Stretching zero-point energy of AsF₂⁻

Consider the 2 bonds of AsF₂⁻, leaving out all other motion: 1 and 2 are As–F (1.845 Å, a = 1.84 Å⁻¹). With Δrᵢ a bond's extension and aᵢ its Morse parameter, let xᵢ = aᵢΔrᵢ ∈ ℝ, pᵢ = −i∂/∂xᵢ and yᵢ = 1 − exp(−xᵢ). Wilson's kinetic matrix and B3LYP/def2-TZVPPD force constants, rounded and without couplings under 0.4%, give symmetric matrices g and f. In cm⁻¹, H = p·gp + y·fy, with

p·gp = 3.77(p₁² + p₂²) − 0.13p₁p₂,
y·fy = 18400(y₁² + y₂²) + 3100y₁y₂.

Bound its lowest eigenvalue E. All claims are about this model, not about experiment.

Bounds, including any figure marked "at least" or "at most", are rounded outwards (lower ones down, upper ones up); within lower bounds, ε and d·η/2 are rounded up, and the bonds' energies down, while the full N is shrunk slightly. The percentages below come from the printed numbers.

Uncoupled, each bond would be a Morse oscillator with energy √(gᵢᵢfᵢᵢ) − gᵢᵢ/4, in all 2·262.4356 = 524.8712. Since |2gᵢⱼpᵢpⱼ| ≤ ε(gᵢᵢpᵢ² + gⱼⱼpⱼ²) for ε = |gᵢⱼ|/√(gᵢᵢgⱼⱼ), and likewise for f, paying for the cross terms leaves the shares (0.982, 0.982) of the gᵢᵢ and (0.915, 0.915) of the fᵢᵢ. So E ≥ 2·248.73 = 497.46, and with one quantum in bond 1 the next level is at least 989.37.

Completing a square with any vector field F(x) gives p·gp ≥ div F − F·g⁻¹F. Take F = N(y − η) for a matrix N with diagonal d, so that div F = Σdᵢ(1 − yᵢ), and put η = f⁻¹d/2. What remains is a quadratic form, and

E ≥ tr N − d·η/2 whenever f − Nᵀg⁻¹N ⪰ 0.

For N = diag(254.2, 254.2) that matrix has the pivots 1250, 1.10, and E ≥ 508.4 − 1.62. The choice N = √(gf) makes the matrix vanish. Its trace is half the sum of the harmonic frequencies 508.4, 543.7, which before their rounding is at least 526.0768. It has d = (263.04, 263.04) and η = (0.00659, 0.00659), whose unrounded values give d·η/2 ≤ 1.7341. A rounded version that passes the test exactly is N = [263.03, 8.83; 8.83, 263.03], which gives 524.326.

From above, take the product of exp(−bᵢ(1 − mᵢ)xᵢ + bᵢyᵢ), with b = (69.86, 69.86) and means ⟨y⟩ = m = (0.0066, 0.0066). Its energy is 261.634 (kinetic) + 261.646 (variances) + 1.738 (m·fm). Ritz's method multiplies it by polynomials in y. Each distance below is to the best opposite bound, 524.344481 or 524.344482, relative to the anharmonic correction 1.7341.

method | bound | distance | time
N diagonal | ≥ 506.78 | 1010% | 10 ms
N full (4 entries) | ≥ 524.3427 | 0.10% | <1 ms
degree 0 (1 function) | ≤ 525.02 | 39% | 10 ms
degree 2 (6 functions) | ≤ 524.3489 | 0.25% | 10 ms
degree 4 (15 functions) | ≤ 524.344501 | 0.0012% | 10 ms
degree 6 (28 functions) | ≤ 524.344482 | 5.8×10⁻⁵% | 10 ms

Temple's inequality, with the variance 0.0001216 at degree 6 and the next level's bound 989.37, gives E ≥ 524.344481. That beats the full N. So 524.344481 ≤ E ≤ 524.344482 for AsF₂⁻, and the uncoupled value is too high by at least 0.52.

Relative to the diagonal, bonds 1 and 2 are coupled by −0.017 in g and 0.084 in f, and their y's have correlation −0.051 in the Ritz state. Ignoring it costs at most 18 from below (N diagonal) and at most 0.68 from above (a product).

Gaps and ratios use the printed bounds unless stated. Intermediate decimals and uncertified values are each rounded from full precision. The final lower bound is from Temple's inequality. The rounded N that is printed proves less.